Is there a complete gap above band 1 of a hexagonal lattice with plane group p3?

An atom in the infinite continuum has H = −∇² + V with

V = −0.8 [sin x − sin y − sin(x − y)] + [cos(2x − y) + cos(x − 2y) + cos(x + y)] − 0.6 [sin(2x − y) − sin(x − 2y) − sin(x + y)].

The coordinates are the phases bᵢ·r of the cell's reciprocal basis, so ∇² = ∂x² + ∂x∂y + ∂y², with energies in units of ħ²b₁²/2m. Reciprocal vectors G = (h, j) have integer entries, and |G|² = h² + hj + j². Bound Δ = min E₂(k) − max E₁(k), over the whole Brillouin zone of the primitive cell.

Bounds are rounded outwards (lower ones down, upper ones up), and squared distances are rounded up. Percentages and bounds on Δ come from the printed numbers, unless marked “before rounding” or “by slope”.

Term by term V ≥ −(0.8×3 + 1×3 + 0.6×3) = −7.2, and subdividing the cell proves V ≥ v = −3.22. Treated as separate oscillators (uncertified), the wells give no gap above band 1, to the digits shown.

well at (in units of π) | per primitive cell | V | curvatures κ | quanta √(2κ) | lowest level
(0.63, 0.71) | 3 | −3.22 | 4.47, 4.55 | 2.99, 3.02 | −0.22

Symmetry and time reversal leave 1/6 of the zone, a triangle with corners Γ = (0, 0), K′ = (2/3, −1/3) and K = (1/3, 1/3), where |k|² ≤ 1/3. Plane waves up to a cutoff give upper bounds. On the rest H(k) ≥ d(G) = (|G| − |k|max)² − 3.22. If every d exceeds −0.5, subtracting Σ V|G⟩⟨G|V/(d + 0.5) over them (Schur) gives a lower matrix, whose levels below −0.5 are lower bounds at every k. Where a coarse search puts the edges, the two matrices give:

G² up to | waves | least d | E₁ at K′ | E₂ at M = (1/2, 0)
3 | 13 | (√4 − 0.577)² − 3.22 ≈ −1.2 | ≤ −0.639, no lower bound | ≤ −0.405, no lower bound
4 | 19 | (√7 − 0.577)² − 3.22 ≈ 1.1 | [−1.169, −0.712] | [−0.992, −0.554]
13 | 55 | (√16 − 0.577)² − 3.22 ≈ 8.5 | [−0.8287, −0.8261] | [−0.6542, −0.6529]
27 | 97 | (√28 − 0.577)² − 3.22 ≈ 19.0 | [−0.827919, −0.827903] | [−0.653751, −0.653736]

With 97 waves, the symmetry points and corners show that Δ ≤ −0.653 + 0.828 = 0.175:

k | levels for V = 0 | E₁ | E₂
Γ | 0, 1 (×6) | [−0.903, −0.902] | [−0.563, −0.562]
M = (1/2, 0) | 1/4 (×2) | [−0.839, −0.838] | [−0.654, −0.653]
K′ | 1/3 (×3) | [−0.828, −0.827] | [−0.652, −0.651]

In between, use that H(k) − |k|² is affine in k. Cut the domain into six cells and freeze the lowest state of each centre. Its energy is at least E₁ and convex in k, so the corners prove E₁ ≤ −0.784:

corners | top Ritz value there
Γ, (1/3, −1/6), (1/6, 1/6) | −0.886, −0.850, −0.850
(1/6, 1/6), (1/3, −1/6), (1/3, 1/12) | −0.857, −0.848, −0.840
(1/6, 1/6), (1/3, 1/12), K | −0.848, −0.841, −0.784
(1/3, −1/6), (1/2, 0), (1/3, 1/12) | −0.841, −0.812, −0.843
(1/3, −1/6), K′, (1/2, 0) | −0.832, −0.791, −0.810
(1/3, 1/12), (1/2, 0), K | −0.835, −0.823, −0.794

For E₂, cut the domain afresh, and in each cell add to the lower matrix a large multiple of the projector on the centre's lowest state. That has rank one, so the least eigenvalue μ is still at most E₂. For any point c, μ − |k − c|² is concave in k, so its least value at the corners bounds the whole cell. With rounded entries this gives E₂ ≥ −0.687:

corners | μ there | c | squared distance to c | least difference
Γ, (1/3, −1/6), (1/6, 1/6) | −0.568, −0.615, −0.617 | (0.25, 0) | 0.063, 0.021, 0.021 | −0.638
(1/6, 1/6), (1/3, −1/6), (1/3, 1/12) | −0.612, −0.612, −0.642 | (0.33, 0.02) | 0.025, 0.035, 0.005 | −0.647
(1/6, 1/6), (1/3, 1/12), K | −0.620, −0.638, −0.670 | (0.32, 0.28) | 0.054, 0.037, 0.004 | −0.675
(1/3, −1/6), (1/2, 0), (1/3, 1/12) | −0.618, −0.671, −0.638 | (0.47, −0.03) | 0.057, 0.003, 0.017 | −0.675
(1/3, −1/6), K′, (1/2, 0) | −0.629, −0.665, −0.665 | (0.57, −0.17) | 0.056, 0.021, 0.022 | −0.687
(1/3, 1/12), (1/2, 0), K | −0.646, −0.656, −0.665 | (0.41, 0.18) | 0.023, 0.025, 0.018 | −0.683

Conversely, E₁ ≥ −0.827919 at K′ and E₂ ≤ −0.653736 at M = (1/2, 0), so Δ ≤ 0.174183. The slack is the distance to that, as a share of its size. Now bisect the worst cell repeatedly, each half keeping its parent's bound if that is better. Here the corner values and distances aren't rounded. For comparison, the last column uses only that √(E + 3.22) has slope at most 1 in k, with at least as many cells.

cells | max E₁ ≤ | min E₂ ≥ | Δ ≥ | slack | time | Δ ≥, by slope
1 + 1 | −0.714 | −0.783 | −0.069 | 140% | 18 ms | −1.865
6 + 6 | −0.784 | −0.686 | 0.098 | 44% | 0.1 s | −0.906
24 + 24 | −0.8253 | −0.6586 | 0.1667 | 4.3% | 0.6 s | −0.368
100 + 100 | −0.827902 | −0.653763 | 0.174139 | 0.025% | 2.5 s | −0.092

So 0.174139 ≤ Δ ≤ 0.174183, and the gap is complete. Before rounding, the cutoff's uncertainty in the two levels behind the upper bound makes up 69% of this interval. Discarding the cells whose bounds rule them out puts the maximum within 0.048 of K′ and the minimum within 0.14 of M = (1/2, 0), up to symmetry, so the gap is indirect.

The same proof at other depths gives:

V scaled by | max E₁ | min E₂ | Δ
0.25 | [0.128, 0.130] | [0.233, 0.234] | [0.103, 0.106]
0.5 | [−0.136, −0.134] | [0.044, 0.045] | [0.178, 0.181]
0.75 | [−0.457, −0.455] | [−0.265, −0.264] | [0.190, 0.193]
1 | [−0.827919, −0.827902] | [−0.653763, −0.653736] | [0.174139, 0.174183]